Bounds from closed walks for the attractive Hubbard model on the decorated honeycomb lattice at n = 1

Spin-½ electrons move on an infinite two-dimensional lattice with sites A, B, C, D and E in each cell. Each cell's bonds, with the far end's cell offset in brackets, are A–C, B–C, B–D, B–E, D–A(1,0), E–A(0,1). Coordination numbers are 3 for A and B, and 2 for C, D and E.

  H = −Σ_bonds t T_ij + Σ_sites U d_i,

with T_ij = Σ_σ (c†_iσ c_jσ + h.c.), n_i = n_i↑ + n_i↓ and d_i = n_i↑ n_i↓. Here t = 1 and U = −6. There is n = 1 electron per site, and e is the ground-state energy per site. What do closed walks prove about e and ⟨d⟩?

Bounds are rounded outwards (lower ones down, upper ones up). Gaps come from the printed bounds, as does the percentage after “at least”, which is rounded down.

The Langer–Mattis bound. The lattice is bipartite, with A and B on one side and C, D and E on the other, so averaging over particle–hole conjugation makes every ⟨n_iσ⟩ = ½. Then b_iσ = (2n_i,−σ − 1)c_iσ has {b, b†} = 1 and ⟨{c, b†}⟩ = 0, so c and b obey Pauli's principle as two orbitals would. Since d = (c†b + b†c)/4 + n_σ/2, H is quadratic in them apart from U/4 per site, and a level ε of the hopping matrix gives the block [[ε, −0.75], [−0.75, 0]] for each spin. Filling the negative levels gives
  e ≥ −1.5 − avg √(ε² + 2.25),
where avg is the mean over that matrix's spectrum. The Fermi sea in a staggered potential ±Δ, averaged over its sign, has ⟨d_i⟩ = ¼ + m_i², m_i being its staggered shift of ⟨n_i↑⟩. With |U|m² ≥ 2Δm − Δ²/|U|,
  e ≤ −1.5 + Δ²/6 − avg √(ε² + Δ²).

At wave vector k the levels solve ε⁵ − 6ε³ + (6 − 2 cos k₁ − 2 cos k₂ − 2 cos(k₁ − k₂))ε = 0. Let w count the walks of j steps to each site. Then Σw², averaged over the start, is M_2j = avg ε^2j.
  From A (and likewise B), by j:
    1: 1 on D(−1,0), E(0,−1), C. Σw² = 3.
    2: 3 on A; 1 on B(−1,0), B(0,−1), B. Σw² = 12.
    3: 4 on D(−1,0), E(0,−1), C; 1 on C(−1,0), E(−1,0), C(0,−1), D(0,−1), D, E. Σw² = 54.
    4: 12 on A; 6 on B(−1,0), B(0,−1), B; 1 on A(−1,0), A(−1,1), A(0,−1), A(0,1), A(1,−1), A(1,0). Σw² = 258.
    5: 18 on D(−1,0), E(0,−1), C; 7 on C(−1,0), E(−1,0), C(0,−1), D(0,−1), D, E; 1 on D(−2,0), D(−2,1), D(−1,−1), E(−1,−1), C(−1,1), D(−1,1), E(0,−2), C(0,1), E(1,−2), C(1,−1), E(1,−1), C(1,0). Σw² = 1278.
    6: 54 on A; 32 on B(−1,0), B(0,−1), B; 9 on A(−1,0), A(−1,1), A(0,−1), A(0,1), A(1,−1), A(1,0); 2 on B(−1,−1), B(−1,1), B(1,−1); 1 on B(−2,0), B(−2,1), B(0,−2), B(0,1), B(1,−2), B(1,0). Σw² = 6492.
  From C (and likewise D and E), by j:
    1: 1 on A, B. Σw² = 2.
    2: 2 on C; 1 on D(−1,0), E(0,−1), D, E. Σw² = 8.
    3: 4 on A, B; 1 on B(−1,0), B(0,−1), A(0,1), A(1,0). Σw² = 36.
    4: 8 on C; 5 on D(−1,0), E(0,−1), D, E; 1 on C(−1,0), E(−1,0), D(−1,1), C(0,−1), D(0,−1), C(0,1), E(1,−1), C(1,0). Σw² = 172.
    5: 18 on A, B; 7 on B(−1,0), B(0,−1), A(0,1), A(1,0); 1 on A(−1,0), A(−1,1), B(−1,1), A(0,−1), B(0,1), A(1,−1), B(1,−1), B(1,0). Σw² = 852.
    6: 36 on C; 25 on 4 sites; 8 on 8 sites; 2 on C(−1,1), C(1,−1); 1 on 12 sites. Σw² = 4328.
So M_2 = (2 × 3 + 3 × 2)/5 = 2.4, M_4 = (2 × 12 + 3 × 8)/5 = 9.6, M_6 = (2 × 54 + 3 × 36)/5 = 43.2, M_8 = (2 × 258 + 3 × 172)/5 = 206.4, M_10 = 1022.4 and M_12 = 5193.6.

In x = ε², the square root has negative even derivatives and positive odd ones. So Gauss's quadrature overestimates its mean, and Radau's, with an extra node at x = 0, underestimates it.
  One Gauss node, at M_2: e ≥ −1.5 − √(2.4 + 2.25) ≥ −3.6564.
  One Radau node, at M_4/M_2 = 4 with weight M_2²/M_4 = 0.6, and Δ = 2.6: −1.5 + 169/150 − (0.4) × 2.6 − (0.6)√(4 + 6.76) gives e ≤ −3.3814.
More nodes are zeros of the orthogonal polynomials P_(j+1) = εP_j − a_j P_(j−1), with a_j = 2.4, 1.6, 1.25, 1.75, 8/7, 33/14. Each sum is of weight × square root, and its bound is certified from unrounded values.
  Gauss, to M_6: 4x² − 21x + 12 = 0 at 0.65253 and 4.59747; 0.55704 × 1.70368 + 0.44296 × 2.61677 ≈ 2.10814, so e ≥ −3.6082.
  Radau, to M_8, Δ = 2.6: x² − 7x + 10 = 0 at 2.00000 and 5.00000; 0.28000 × 2.60000 + 0.40000 × 2.95973 + 0.32000 × 3.42929 ≈ 3.00926, so e ≤ −3.3825.
  Gauss, to M_10: 7x³ − 57x² + 112x − 24 = 0 at 0.24358, 2.71524 and 5.18404; 0.38634 × 1.57911 + 0.35456 × 2.22828 + 0.25910 × 2.72654 ≈ 2.10658, so e ≥ −3.6066.
  Radau, to M_12, Δ = 2.6: 2x³ − 21x² + 65x − 54 = 0 at 1.32958, 3.73849 and 5.43194; 0.24445 × 2.60000 + 0.29692 × 2.84422 + 0.28702 × 3.24014 + 0.17161 × 3.49170 ≈ 3.00927, so e ≤ −3.3826.
Walks of 16, 24 or 32 steps give −3.6065 ≤ e ≤ −3.3826, in <0.1 s. By Radau's rule the lower formula is at most −3.6064.

Anderson's bound instead spreads one cell of H − μN over equivalent terms of an operator h on the sites A00 B00 C00 D00 E00 A01, numbered from 1, and takes its lowest level over all particle numbers. Sites are named by position, so B10 is site B of cell (1,0). The best weights, at μ = −3, round to
  h = −0.99(T_13 + T_56)/2 − 3.69(T_23 + T_25)/2 − 1.32 T_24 + 0.46(d_1 + d_6)/2 − 12.46 d_2 − 15.99(d_3 + d_5)/2 − 2.01 d_4 − 0.23(n_1 + n_6)/2 + 6.23 n_2 + 8(n_3 + n_5)/2 + n_4.
With 0, 1, 2, … electrons the lowest levels are about 0.00, −0.20, −2.26, −2.44, −2.616, −2.647, −2.650, −2.651, −2.618, −2.44, −2.26, −0.20, 0.00. The proved minimum gives e ≥ [−2.6511 − 3 × 5]/5 ≥ −3.5303. A separate certificate, not shown, has less rounded coefficients, and its own minimum over all particle numbers gives −3.5300.
Below, U varies, and the best bounds' gap is relative to U/2 minus the upper bound.
U | Langer–Mattis | cluster | upper bound | gap
−1.5 | −1.7995 | −1.8389 | −1.7106 | 9.3%
−3 | −2.3576 | −2.3486 | −2.1755 | 26%
−6 | −3.6065 | −3.5300 | −3.3826 | 39%
−12 | −6.3640 | −6.2752 | −6.1977 | 39%
−24 | −12.1948 | −12.1376 | −12.0997 | 38%
The cluster is better at U = −3, −6, −12 and −24. At large |U| the two formulas tend to U/2 − 4.8/|U| and U/2 − 2.4/|U|.

At U = −6, a matrix-product state of bond dimension 120 on independent strips improves the upper bound to −3.4326, so at least 22% of the gap between the two 32-step bounds lies on the upper side. Thus −3.5300 ≤ e ≤ −3.4326. The lower bound comes from the separate certificate for the cluster. Since e is concave in U with slope ⟨d⟩, the chord to U = −1.5 gives ⟨d⟩ ≥ (−1.7995 + 3.4326)/4.5 ≥ 0.362, and that to U = −12 gives ⟨d⟩ ≤ (−3.4326 + 6.2752)/6 ≤ 0.474. Uncertified, the lower formula's slope is 0.437, and the best trial state has 0.441.